Barta's rule for hard-core bosons on a trigonal bipyramid

The bonds ⟨ij⟩ are 1–2, 1–3, 1–4, 1–5, 2–3, 2–4, 2–5, 3–4, 3–5. N bosons, at most one to a site, have H = Σ [V nᵢnⱼ + t(bᵢ†bⱼ + bⱼ†bᵢ)]. Does Barta's rule, that E₀ ≥ min Hψ/ψ for positive ψ, apply to the lowest level E₀ of the sector named? Enclose that level.
  (a) N = 2; t = 1; V = 2; even under the site swap (1 2)(4 5) and even under the site swap (1 2)
  (b) N = 2; t = 2 on 1–2, 1–3, 2–3 and 1 elsewhere; V = 2; even under the site swap (1 2)(4 5) and even under the site swap (1 2)
  (c) N = 2; t = 2; V = −1; even under the site swap (1 2)(4 5) and even under the site swap (1 2)

Bounds are rounded outwards (lower ones down, upper ones up). Percentages come from the rounded numbers as printed.

(a) The amplitudes (with their weights) are ψ₁ on 11000 (1), ψ₂ on 10100 (2), ψ₃ on 10010 (4), ψ₄ on 00110 (2), ψ₅ on 00011 (1). The weight w counts the configurations that share an amplitude, up to a sign. H is symmetric for the squared norm Σ wψ², and ⟨H⟩ = Σ wψ(Hψ)/Σ wψ². Now
  (Hψ)₁ = 2ψ₁ + 2ψ₂ + 4ψ₃
  (Hψ)₂ = ψ₁ + 3ψ₂ + 2ψ₃ + 2ψ₄
  (Hψ)₃ = ψ₁ + ψ₂ + 3ψ₃ + ψ₄ + ψ₅
  (Hψ)₄ = 2ψ₂ + 2ψ₃ + 2ψ₄ + ψ₅
  (Hψ)₅ = 4ψ₃ + 2ψ₄
The rule needs every off-diagonal element of H to be negative or zero. Around ψ₂ → ψ₁ → ψ₃ → ψ₂ the elements are 1, 4, 1. An odd number are positive, and changing the signs of amplitudes keeps the elements' product. So they cannot all be made negative, and the rule does not apply.

For an upper bound, ψ = (2, 2, −3, −3, 12) has Hψ = (−4, −4, 4, 4, −18) and ⟨H⟩ = (−8 − 16 − 48 − 24 − 216)/(4 + 8 + 36 + 18 + 144) = −52/35 ≤ −1.4857. Yet (3, 3, 2, 2, 1) goes to (20, 20, 15, 15, 12), from which the rule would give the false E₀ ≥ 20/3.

Making every off-diagonal element negative can only lower E₀, as replacing ψ by |ψ| shows, and then the rule holds. That matrix maps (4, 3, 3, 4, 7) to (−10, −9, −9, −11, −20), so E₀ ≥ −3. Completing squares keeps the signs:
  ⟨ψ|H + 3/2|ψ⟩ = (1/6)(8ψ₃ + 4ψ₄ + 3ψ₅)² + (1/14)(7ψ₁ + 4ψ₂ + 8ψ₃)² + (1/39)(12ψ₂ − 4ψ₃ + 13ψ₄)² + (2/9737)(134ψ₂ + 107ψ₃)² + (51/107)ψ₂² ≥ 0,
so E₀ ≥ −3/2.

Hence −1.5 ≤ E₀ ≤ −1.4857, a gap of 0.96% of the trial energy's depth below the best unsymmetrized configuration (at 0). Numerically (uncertified) E₀ ≈ −1.4885, so the lower bound has 80% of the slack.

(b) Now
  (Hψ)₁ = 2ψ₁ + 4ψ₂ + 4ψ₃
  (Hψ)₂ = 2ψ₁ + 4ψ₂ + 2ψ₃ + 2ψ₄
  (Hψ)₃ = ψ₁ + ψ₂ + 4ψ₃ + 2ψ₄ + ψ₅
  (Hψ)₄ = 2ψ₂ + 4ψ₃ + 2ψ₄ + ψ₅
  (Hψ)₅ = 4ψ₃ + 2ψ₄
Around ψ₂ → ψ₁ → ψ₃ → ψ₂ the elements are 2, 4, 1, so again the rule does not apply.

For an upper bound, ψ = (6, −3, −2, 4, 0) has Hψ = (−8, 4, 3, −6, 0) and ⟨H⟩ = (−48 − 24 − 24 − 48)/(36 + 18 + 16 + 32) = −24/17 ≤ −1.4117. Yet (3, 3, 2, 2, 1) goes to (26, 26, 19, 19, 12), from which the rule would give the false E₀ ≥ 26/3.

With its off-diagonal elements made negative, H maps (7, 5, 5, 7, 10) to (−26, −18, −16, −26, −34), so E₀ ≥ −26/7 ≥ −3.7143. Better,
  ⟨ψ|H + 3/2|ψ⟩ = (1/6)(8ψ₃ + 4ψ₄ + 3ψ₅)² + (1/14)(7ψ₁ + 8ψ₂ + 8ψ₃)² + (1/39)(12ψ₂ + 8ψ₃ + 13ψ₄)² + (3/7553)(83ψ₂ − 92ψ₃)² + (146/83)ψ₃² ≥ 0,
so E₀ ≥ −3/2.

Hence −1.5 ≤ E₀ ≤ −1.4117, a gap of 6.3% of the trial energy's depth below the best unsymmetrized configuration (at 0). Numerically E₀ ≈ −1.4142, so the lower bound has 97% of the slack.

(c) Now
  (Hψ)₁ = −ψ₁ + 4ψ₂ + 8ψ₃
  (Hψ)₂ = 2ψ₁ + ψ₂ + 4ψ₃ + 4ψ₄
  (Hψ)₃ = 2ψ₁ + 2ψ₂ + ψ₃ + 2ψ₄ + 2ψ₅
  (Hψ)₄ = 4ψ₂ + 4ψ₃ − ψ₄ + 2ψ₅
  (Hψ)₅ = 8ψ₃ + 4ψ₄
Around ψ₂ → ψ₁ → ψ₃ → ψ₂ the elements are 2, 8, 2, so again the rule does not apply.

For an upper bound, ψ = (6, −3, −2, 4, 0) has Hψ = (−34, 17, 12, −24, 0) and ⟨H⟩ = (−204 − 102 − 96 − 192)/(36 + 18 + 16 + 32) = −99/17 ≤ −5.8235. Yet (1, 1, 1, 1, 1) goes to (11, 11, 9, 9, 12), from which the rule would give the false E₀ ≥ 9.

With its off-diagonal elements made negative, H maps (10, 8, 7, 9, 10) to (−98, −76, −67, −89, −92), so E₀ ≥ −89/9 ≥ −9.8889. Better,
  ⟨ψ|H + 6|ψ⟩ = (2/3)(4ψ₃ + 2ψ₄ + 3ψ₅)² + (1/5)(5ψ₁ + 4ψ₂ + 8ψ₃)² + (2/33)(12ψ₂ + 4ψ₃ + 11ψ₄)² + (6/1045)(19ψ₂ − 12ψ₃)² + (52/19)ψ₃² ≥ 0,
so E₀ ≥ −6.

Hence −6 ≤ E₀ ≤ −5.8235, a gap of 3.7% of the trial energy's depth below the best unsymmetrized configuration (at −1). Numerically E₀ ≈ −5.8284, so the lower bound has 97% of the slack.